Three strictly correlated electrons in a dome-shaped dot with an exponential core

In the continuous plane, three electrons have a density ρ that is the sum of a part ∝ exp(−2r), holding 2, and a part ∝ (1 − r²/100) for r < 10, holding 1. Pairs at distance d repel with w = 1/√(d² + 0.25). V is the least mean repulsion of any plan, a joint distribution of the 3 positions with density ρ.

Bounds on V are rounded outwards (lower ones down, upper ones up), and percentages come from the printed numbers.

A first bound uses only ∫r²ρ = 2·1.5 + 1·(100/3) = 109/3. As Σ_{i<j} d² = 3Σ|r_i|² − |Σr_i|², the mean d² of the 3 pairs is at most 1·(109/3) = 109/3, and since w is falling and convex in d², V is at least 3 times w at that d²: V ≥ 0.495.

Upper bounds. The mean number N(r) within r is 1, 2 at r = 0.828, 2.34. Cut ρ into 1200 thin annuli of equal weight, deal them into 400 equally likely configurations, optimize each one's angles and rotate it at random. Placing electrons at N(r) = t, 1 + t, 2 + t for 0 < t < 1 gives V ≤ 0.964091, the zigzag t, 2 − t, 2 + t gives 0.905678, and annealing the deal gives 0.905677 (2 s).

Lower bounds. Suppose w ≥ g = u(r) + u(r′) + Σ_{l≤L} K_l(r, r′) cos lθ at all radii and mutual angles θ, where each kernel K_l is positive semidefinite. Summed over all pairs and self-pairs, its term is a sum of squared multipole moments, which average at least those of ρ (zero for l > 0). So V ≥ 2∫ρu + ½∬ρρK₀ − ½Σ∫ρK_l(r, r). A semidefinite program finds g in 18 radial splines, and interval arithmetic checks it everywhere, lowering it slightly where needed. Gaps to the best plan are relative to its repulsion:
L | unknowns | V ≥ | gap | time | g at r = r′ = 1.3
0 | 171 | 0.871743 | 3.7% | 5 s | 0.378
1 | 342 | 0.905617 | 0.0066% | 7 s | 0.492 + 0.120 cos θ
2 | 513 | no gain | 0.0066% | 8 s | 0.490 + 0.117 cos θ + 0.001 cos 2θ
3 | 684 | 0.905619 | 0.0064% | 9 s | 0.490 + 0.117 cos θ + 0.001 cos 2θ
Terms of g under 0.0005 in size are left out.

So 0.905619 ≤ V ≤ 0.905677. What follows is uncertified.

The bound's derivative approximates the Kantorovich potential v = δV/δρ; a trap −v would balance the repulsion. The last three columns are averages over the best plan, for an electron at r and for the count within r:
r | N(r) | ρ | v − v(7.4) | outward force | distance to nearest neighbour | count's variance
0.26 | 0.19 | 0.76 | 1.02 | 0.15 | 2.0 | 0.16
0.54 | 0.59 | 0.44 | 0.959 | 0.27 | 1.7 | 0.24
0.75 | 0.90 | 0.29 | 0.896 | 0.32 | 1.7 | 0.09
0.99 | 1.20 | 0.18 | 0.819 | 0.32 | 1.7 | 0.16
1.3 | 1.50 | 0.10 | 0.722 | 0.30 | 1.8 | 0.25
1.8 | 1.81 | 0.041 | 0.581 | 0.26 | 2.0 | 0.15
2.8 | 2.10 | 0.011 | 0.365 | 0.17 | 2.7 | 0.09
4.8 | 2.41 | 0.0050 | 0.134 | 0.076 | 4.4 | 0.24
7.4 | 2.80 | 0.0029 | 0 | 0.035 | 7.1 | 0.16

How closely the rounded series for g follow w at r = r′ = 1.3:
θ | w | L = 1 | L = 2 | L = 3
15° | 1.655 | 0.608 | 0.604 | 0.604
30° | 1.193 | 0.596 | 0.592 | 0.592
45° | 0.898 | 0.577 | 0.573 | 0.573
60° | 0.718 | 0.552 | 0.548 | 0.548
75° | 0.602 | 0.523 | 0.519 | 0.519
90° | 0.525 | 0.492 | 0.489 | 0.489
105° | 0.471 | 0.461 | 0.459 | 0.459
120° | 0.434 | 0.432 | 0.431 | 0.431
150° | 0.391 | 0.388 | 0.389 | 0.389
180° | 0.378 | 0.372 | 0.374 | 0.374

Each program's dual is a relaxed pair distribution. In any plan 3 + 2⟨Σ_{i<j} cos lθ⟩ is a mean square, but these distributions need to keep it nonnegative only for l ≤ L:
l | L = 1 | L = 2 | L = 3 | plan
1 | 0.8 | 0.8 | 0.8 | 0.8
2 | 5 | 5 | 5 | 5
3 | 0.8 | 0.8 | 0.8 | 0.8
4 | 4 | 3 | 3 | 3
5 | 2.0 | 1.9 | 2.0 | 1.8
6 | 3 | 3 | 3 | 3.0

Some of the plan's configurations, as radii and angles from the outermost, with their repulsion before rounding:
2.8 at 0°, 2.0 at 157°, 0.18 at 298°: repulsion 1.03
4.1 at 0°, 1.6 at 159°, 0.34 at 329°: repulsion 0.945
5.4 at 0°, 1.3 at 152°, 0.48 at 325°: repulsion 0.894
6.7 at 0°, 1.1 at 132°, 0.61 at 306°: repulsion 0.858
8.2 at 0°, 0.91 at 108°, 0.75 at 283°: repulsion 0.817